Order of two Bloch levels at Γ in a tetragonal lattice with space group P4̄2m

A particle in the infinite continuum has H = −∇² + V, with

V = −0.2 C₁ + 0.3 C₂ − 0.2 C₃
C₁ = cos x + cos y
C₂ = cos x cos y cos z
C₃ = sin x sin y sin z

The coordinates are the phases bᵢ·r of the cell's reciprocal basis, so ∇² = ∂x² + ∂y² + 1.5∂z², with energies in units of ħ²b₁²/2m. Reciprocal vectors G = (h, j, l) have integer entries, and |G|² = h² + j² + 1.5l².

At Bloch vector k = (0, 0, 0), sector A is even under (x, y, z) → (−x, y, −z), and odd under (−y, −x, z). Sector B is even under (y, x, z), and odd under (−y, −x, z). Bound their lowest levels, E_A and E_B, and Δ = E_B − E_A.

Bounds and percentage ranges are rounded outwards (lower limits down, upper ones up), and each term in a sum's upper bound is rounded up. Percentages, and bounds on Δ for this V, come from the printed numbers.

Term by term V ≥ −(0.2×2 + 0.3×1 + 0.2×1) = −0.9, and subdividing the cell proves V ≥ v = −0.701.

Sector A has symmetrized waves of kinetic energy 1, 2.5, 4, …, of which five are needed.

function | kinetic energy t | mean square
f₁ = cos x − cos y | 1 | 1
f₂ = cos x cos z − cos y cos z | 2.5 | 1/2
f₃ = cos 2x − cos 2y | 4 | 1
f₄ = cos 2x cos y cos z − cos x cos 2y cos z | 6.5 | 1/4
f₅ = sin 2x sin y sin z − sin x sin 2y sin z | 6.5 | 1/4

C₁f₁ = (1/2) f₃
C₂f₁ = −(1/2) f₂ + (1/2) f₄
C₃f₁ = (1/2) f₅
Vf₁ = −0.15 f₂ − 0.1 f₃ + 0.15 f₄ − 0.1 f₅

So f₁ has energy θ = 1, and squared couplings (after normalization) w₂ = 0.15²/2 = 0.01125, w₃ = 0.1² = 0.01, w₄ = 0.15²/4 = 0.005625 and w₅ = 0.1²/4 = 0.0025. W = V − v is nonnegative with mean 0.701 in f₁, so Cauchy–Schwarz gives W ≥ |Wf₁⟩⟨Wf₁|/⟨f₁, Wf₁⟩ (Aronszajn). This rank-one term lifts the lowest level of −∇² + v from 0.299 to at least E, for any E between that and the next level, 1.799, at which Σ w/(t + v − E) ≤ 0.701²/(E − 0.299) − 0.701. At E = 0.98 the left side is 0.01125/0.819 + 0.01/2.319 + 0.008125/4.819 ≤ 0.0138 + 0.0044 + 0.0017 = 0.0199 and the right is at least 0.0205, so E_A ≥ 0.98. V averages 0 in f₂, so f₁ + u f₂ has energy (1 − 0.15 u + 1.25 u²)/(1 + 0.5 u²), and u = 0.1 gives E_A ≤ 0.993.

Sector B starts at t = 1, 2, 2.5, …, of which eight are needed.

function | t | mean square
g₁ = sin x + sin y | 1 | 1
g₂ = sin(x + y) | 2 | 1/2
g₃ = sin x sin z + sin y sin z | 2.5 | 1/2
g₄ = sin 2x + sin 2y | 4 | 1
g₅ = sin(2x + y) sin z + sin(x + 2y) sin z | 6.5 | 1/2
g₆ = sin(2x + y) cos z + sin(x + 2y) cos z | 6.5 | 1/2
g₇ = sin(2x − y) sin z − sin(x − 2y) sin z | 6.5 | 1/2
g₈ = sin(2x − y) cos z − sin(x − 2y) cos z | 6.5 | 1/2

C₁g₁ = g₂ + (1/2) g₄
C₂g₁ = (1/4) g₆ + (1/4) g₈
C₃g₁ = (1/2) g₃ − (1/4) g₅ + (1/4) g₇
Vg₁ = −0.2 g₂ − 0.1 g₃ − 0.1 g₄ + 0.05 g₅ + 0.075 g₆ − 0.05 g₇ + 0.075 g₈

Here θ = 1, and w₂ = 0.2²/2 = 0.02, w₃ = 0.1²/2 = 0.005, w₄ = 0.1² = 0.01, w₅ = 0.05²/2 = 0.00125, w₆ = 0.075²/2 = 0.0028125, w₇ = 0.05²/2 = 0.00125 and w₈ = 0.075²/2 = 0.0028125. Now W has mean 0.701, and E = 0.938 lies between 0.299 and 1.299. The sum is 0.02/0.361 + 0.005/0.861 + 0.01/2.361 + 0.008125/4.861 ≤ 0.0555 + 0.0059 + 0.0043 + 0.0017 = 0.0674, against 0.701²/0.639 − 0.701 ≥ 0.068, so E_B ≥ 0.938. V averages 0 in g₂, so g₁ + u g₂ has energy (1 − 0.2 u + u²)/(1 + 0.5 u²), and u = 0.2 gives E_B ≤ 0.981.

So far −0.055 ≤ Δ ≤ 0.001, which leaves the order open. Now let P project on a sector's n functions of least kinetic energy, listed above or not. Ritz's upper bound ignores the rest. Schur's lower bound keeps the couplings to them, but lowers V to −0.701 among them. Aronszajn's lowers W = V + 0.701 ≥ 0 to WP(PWP)⁻¹PW, and also bounds the second level, which Temple's inequality needs.

sector | n | Ritz (upper) | Schur | Aronszajn | Temple | (upper − best lower)/splitting | time
A | 1 | 1.000 | 0.980 | 0.980 | 0.964 | 129% | 4 ms
A | 3 | 0.9893 | 0.9875 | 0.9875 | 0.9838 | 12% | 4 ms
A | 7 | 0.987761 | 0.987747 | 0.987747 | 0.987696 | 0.090% | 5 ms
A | 16 | 0.98774913 | 0.98774891 | 0.98774891 | 0.98774731 | 0.0014% | 5 ms
B | 1 | 1.000 | 0.933 | 0.938 | 0.885 | 400% | 4 ms
B | 4 | 0.9772 | 0.9711 | 0.9711 | 0.9592 | 39% | 4 ms
B | 9 | 0.9738 | 0.9720 | 0.9720 | 0.9657 | 12% | 5 ms
B | 20 | 0.972283 | 0.972262 | 0.972263 | 0.972129 | 0.13% | 6 ms
B | 47 | 0.97226459 | 0.97226446 | 0.97226446 | 0.97226291 | 0.00084% | 10 ms

Hence −0.01548467 ≤ Δ ≤ −0.01548432, and B is lower. Among all the levels at this k (uncertified), E_A is band 5 and E_B is shared by bands 2 and 3.

First-order perturbation theory gives Δ = 0, missing the splitting. Second order gives 1 − 0.01125/1.5 − 0.01/3 − 0.008125/5.5 ≈ 0.9876894 for A, which is provably too low, by 0.38% to 0.39% of |Δ|. For B it gives 1 − 0.02/1 − 0.005/1.5 − 0.01/3 − 0.008125/5.5 ≈ 0.9718561, which is provably too low, by about 2.6% of |Δ|.

With λV in place of V, the two unrounded second-order sums predict Δ ≈ −0.015833 λ².

λ | predicted | certified Δ
−1 | −0.0158 | [−0.0155, −0.0154]
0.25 | −0.000990 | [−0.000989, −0.000988]
0.5 | −0.00396 | [−0.00394, −0.00393]
1 | −0.0158 | [−0.0155, −0.0154]
2 | −0.0633 | [−0.0584, −0.0583]
4 | −0.253 | [−0.199, −0.198]